Quantum Max Cut on a graph with 13 vertices and 24 edges

On 13 qubits, hᵢⱼ = (1 − SWAPᵢⱼ)/2 projects on a singlet. Bound the top eigenvalue λ of Σ hᵢⱼ over the 24 edges 1–2, 1–3, 1–7, 2–3, 2–8, 2–13, 3–4, 3–7, 4–5, 4–6, 4–12, 5–6, 5–7, 6–7, 6–10, 7–8, 7–9, 8–9, 8–10, 9–10, 10–11, 11–12, 11–13, 12–13.

Bounds are rounded outwards (lower ones down, upper ones up). Percentages come from the printed bounds, and the share of λ that the matching achieves is rounded down.

Any state's score bounds λ from below. A maximum cut, {1,3,5,6,8,9,12,13} | {2,4,7,10,11}, misses 1–3, 5–6, 8–9, 10–11, 12–13, and scores 19/2 as a product state. Singlets on the matching 1–2, 4–12, 5–6, 7–9, 8–10, 11–13 leave 1/4 on the other edges, and score 6 + 18/4 = 10.5.

From above, a star of d edges has Σh ≤ (d+1)/2, so the positive parts of 2⟨h⟩ − 1 form a fractional matching. Its dual, yᵢ + yⱼ ≥ 1 with y = 1/2 on every vertex, gives λ ≤ (24 + 6.5)/2 = 15.25.

Squares of Hermitian operators are nonnegative, and expand by h² = h and {hᵢⱼ, hᵢₖ} = (hᵢⱼ + hᵢₖ − hⱼₖ)/2. Images are under the 3 symmetries generated by (1 5 9)(2 4 10)(3 6 8)(11 13 12).
  (5 − 2(h₁,₂ + h₂,₃ + h₂,₈ + h₂,₁₃))² = 25 − 10(h₁,₂ + h₂,₃ + h₂,₈ + h₂,₁₃) − 2(h₁,₃ + h₁,₈ + h₁,₁₃ + h₃,₈ + h₃,₁₃ + h₈,₁₃), weight 12, 3 images
  (3 − (h₁,₇ + h₃,₇ + h₅,₇ + h₆,₇ + h₇,₈ + h₇,₉))² ≤ 9 − 2.5(h₁,₇ + h₃,₇ + h₅,₇ + h₆,₇ + h₇,₈ + h₇,₉) − 0.5(h₁,₃ + h₅,₆ + h₈,₉) (non-edges dropped), weight 12
  (3 − 2(h₁,₃ + h₁,₇ + h₃,₇))² = 9 − 6(h₁,₃ + h₁,₇ + h₃,₇), weight 15, 3 images
  (3 − 2(h₁₁,₁₂ + h₁₁,₁₃ + h₁₂,₁₃))² = 9 − 6(h₁₁,₁₂ + h₁₁,₁₃ + h₁₂,₁₃), weight 20
The weighted sum is ≥ 0, with constant 3×12×25 + 12×9 + 3×15×9 + 20×9 = 1593. Dropping non-edges, each coefficient of −h should reach 120:
  1–2, 4–5, 9–10: 12×10 = 120
  1–3, 5–6, 8–9: 12×2 + 12×0.5 + 15×6 = 120
  1–7, 5–7, 7–9: 12×2.5 + 15×6 = 120
  2–3, 4–6, 8–10: 12×10 = 120
  2–8, 3–4, 6–10: 12×10 = 120
  2–13, 4–12, 10–11: 12×10 = 120
  3–7, 6–7, 7–8: 12×2.5 + 15×6 = 120
  11–12, 11–13, 12–13: 20×6 = 120
So λ ≤ 1593/120 = 13.275.

Diagonalization certifies 11.9730 ≤ λ ≤ 11.9731. Measured from the lower end, the stars are 27% off and these squares 11%. At level k of a hierarchy, a semidefinite program finds the best sum of squares of degree-k polynomials in Paulis or swaps:
  Pauli level 1 (26 moments): λ ≤ 17.1253, 43% off
  swap level 1 (741 moments, 0.3 s): λ ≤ 12.5712, 5.0% off
  Pauli level 2 (741 moments, 0.8 s): λ ≤ 12.3442, 3.1% off

Uncertified ⟨h⟩ at swap level 1 (in brackets, one of several top eigenstates, symmetrized), for one edge of each symmetry class: 0.50 (0.67) on 1–2, 0.49 (0.06) on 1–3, 0.50 (0.55) on 1–7, 0.45 (0.53) on 2–3, 0.64 (0.65) on 2–8, 0.64 (0.48) on 2–13, 0.47 (0.57) on 3–7, 0.50 (0.49) on 11–12.

Total spin 13/2 scores 0. For each lower total spin S, the top eigenvalue, and its bound from swap level 1 with ⟨hS²⟩ = S(S+1)⟨h⟩ imposed:
  S = 11/2, irrep [12,1], dimension 13 − 1 = 12: x/2 ≈ 3.833, where x⁴ − 18x³ + 110x² − 258x + 169 = 0; bound 3.834
  S = 9/2, irrep [11,2], dimension 78 − 13 = 65: 6.654; bound 6.887
  S = 7/2, irrep [10,3], dimension 286 − 78 = 208: 9.039; bound 9.505
  S = 5/2, irrep [9,4], dimension 715 − 286 = 429: 11.137; bound 11.403
  S = 3/2, irrep [8,5], dimension 1287 − 715 = 572: 11.973; bound 12.348
  S = 1/2, irrep [7,6], dimension 1716 − 1287 = 429: 11.944; bound 12.559
Only S = 1/2 and 3/2 have bounds reaching λ.

By the printed squares alone, the matching achieves 10.5/13.275 ≥ 79.0% of λ.